Ising triangular-lattice fragment of five spins with a staggered mode

With Pauli matrices X, Y, Z, and no cut-off on the quanta, whose energy is the unit,
H = h + a†a + gV(a + a†), g = 0.5,
h = X₁ + X₂ + X₃ + X₄ + X₅ + 0.5(Z₁Z₂ + Z₂Z₃ + Z₃Z₄ + Z₃Z₅ + Z₄Z₅),
V = Z₁ − Z₂ + Z₃ − Z₄ − Z₅.
Enclose the lowest energy E.

Bounds are rounded outwards (lower ones down, upper ones up). Gaps come from the printed numbers.

h has the lowest level −5.273. With |A|² = A†A, dropping |a + gV|² leaves h − 0.25V² ≥ −8.824, where
V² = 5 − 2(Z₁Z₂ − Z₁Z₃ + Z₁Z₄ + Z₁Z₅ + Z₂Z₃ − Z₂Z₄ − Z₂Z₅ + Z₃Z₄ + Z₃Z₅ − Z₄Z₅).
The bound ignores the commutators
C = [h, V] = −2i(Y₁ − Y₂ + Y₃ − Y₄ − Y₅),
D = [V, C] = −4(X₁ + X₂ + X₃ + X₄ + X₅),
C†C = 20 − 8(Y₁Y₂ − Y₁Y₃ + Y₁Y₄ + Y₁Y₅ + Y₂Y₃ − Y₂Y₄ − Y₂Y₅ + Y₃Y₄ + Y₃Y₅ − Y₄Y₅).

Eigenstates have ⟨[H, Va]⟩ = ⟨(C − V)a − gV²⟩ = 0. Adding cg times this and its adjoint turns the square into |a + g(1 − c)V − gcC|², and leaves h − g²[(1 + c²)V² − c(1 − c)D + c²C†C]. Its lowest level, a lower bound on E for any c, is at least −8.766 at c = 0.03, −8.740 at 0.05, −8.719 at 0.1, −8.765 at 0.15 and −8.890 at 0.2 (near the best of eleven values tried, 10 ms in all). For c = 0.1 the operator is
h − 0.2525V² + 0.0225D − 0.0025C†C = −1.3125 + 0.91(X₁ + X₂ + X₃ + X₄ + X₅) + 0.02(Y₁Y₂ − Y₁Y₃ + Y₁Y₄ + Y₁Y₅ + Y₂Y₃ − Y₂Y₄ − Y₂Y₅ + Y₃Y₄ + Y₃Y₅ − Y₄Y₅) + 1.005(Z₁Z₂ + Z₂Z₃ + Z₃Z₄ + Z₃Z₅) − 0.505(Z₁Z₃ − Z₁Z₄ − Z₁Z₅ + Z₂Z₄ + Z₂Z₅) − 0.005Z₄Z₅.

The adiabatic bound works with the coordinate q = (a + a†)/2 instead. The zero-point energy of an oscillator of frequency κ gives a†a ≥ (1 − κ²)q² − (1 − κ)/2, and what is left can be minimized at each q. The lowest level of h + qV is concave in q, so it lies above its chords, and its slope is at most 5 in size. At q = 0, ±0.4, …, ±3.2 it is at least −5.273, −5.943, −7.293, −8.904, −10.649, −12.471, −14.341, −16.241, −18.162. With κ = 0.05 the worst piece is −3.121 − 4.675q + 0.9975q² − 0.475, at q ≈ 2.343, so E ≥ −9.074. A finer and wider grid gives −9.072 at κ = 0.05, and a coherent state at q = 2.4 gives E ≤ −8.580.

Ritz gives −5.970 with 1 quantum, −6.578 with 2, −7.528 with 4, −8.384 with 8 and −8.60489 with 16. From below, E ≥ x if every 32×32 pivot Fₙ = h + n − x − (n + 1)g²VFₙ₊₁⁻¹V is positive, where a completed square shows Fₙ ≥ n/2 for large n. With that and Ritz at 42 quanta, E is in [−8.6055884, −8.6055883] (70 ms). Relative to the shift from h's level (≈ 3.33) the gaps are 6.6% (square), 3.4% (commutator) and 14% (adiabatic).

uncertified means | h | V² | D | C†C
lowest level at c = 0 | −3.57 | 21.00 | 9.14 | 12.58
at c = 0.1 | −3.33 | 21.92 | 7.94 | 14.60
Ritz state, with ⟨a†a⟩ ≈ 5.5 | −3.08 | 22.54 | 6.83 | 19.79

As g varies, with the lower bounds on the left:
g | square | commutator (c) | adiabatic (κ) | E | coherent state
0.125 | −5.386 | −5.351 (0.25) | −5.363 (0.82) | [−5.323, −5.322] | −5.272
0.25 | −5.793 | −5.660 (0.25) | −5.707 (0.35) | [−5.532, −5.531] | −5.319
0.375 | −6.783 | −6.612 (0.15) | −6.820 (0.1) | [−6.409, −6.408] | −6.343
0.5 | −8.824 | −8.719 (0.1) | −9.072 (0.05) | [−8.606, −8.605] | −8.580
0.75 | −16.066 | −16.023 (0.03) | −16.468 (0) | [−15.974, −15.973] | −15.965
1 | −26.793 | −26.767 (0.02) | −27.237 (0) | [−26.739, −26.738] | −26.736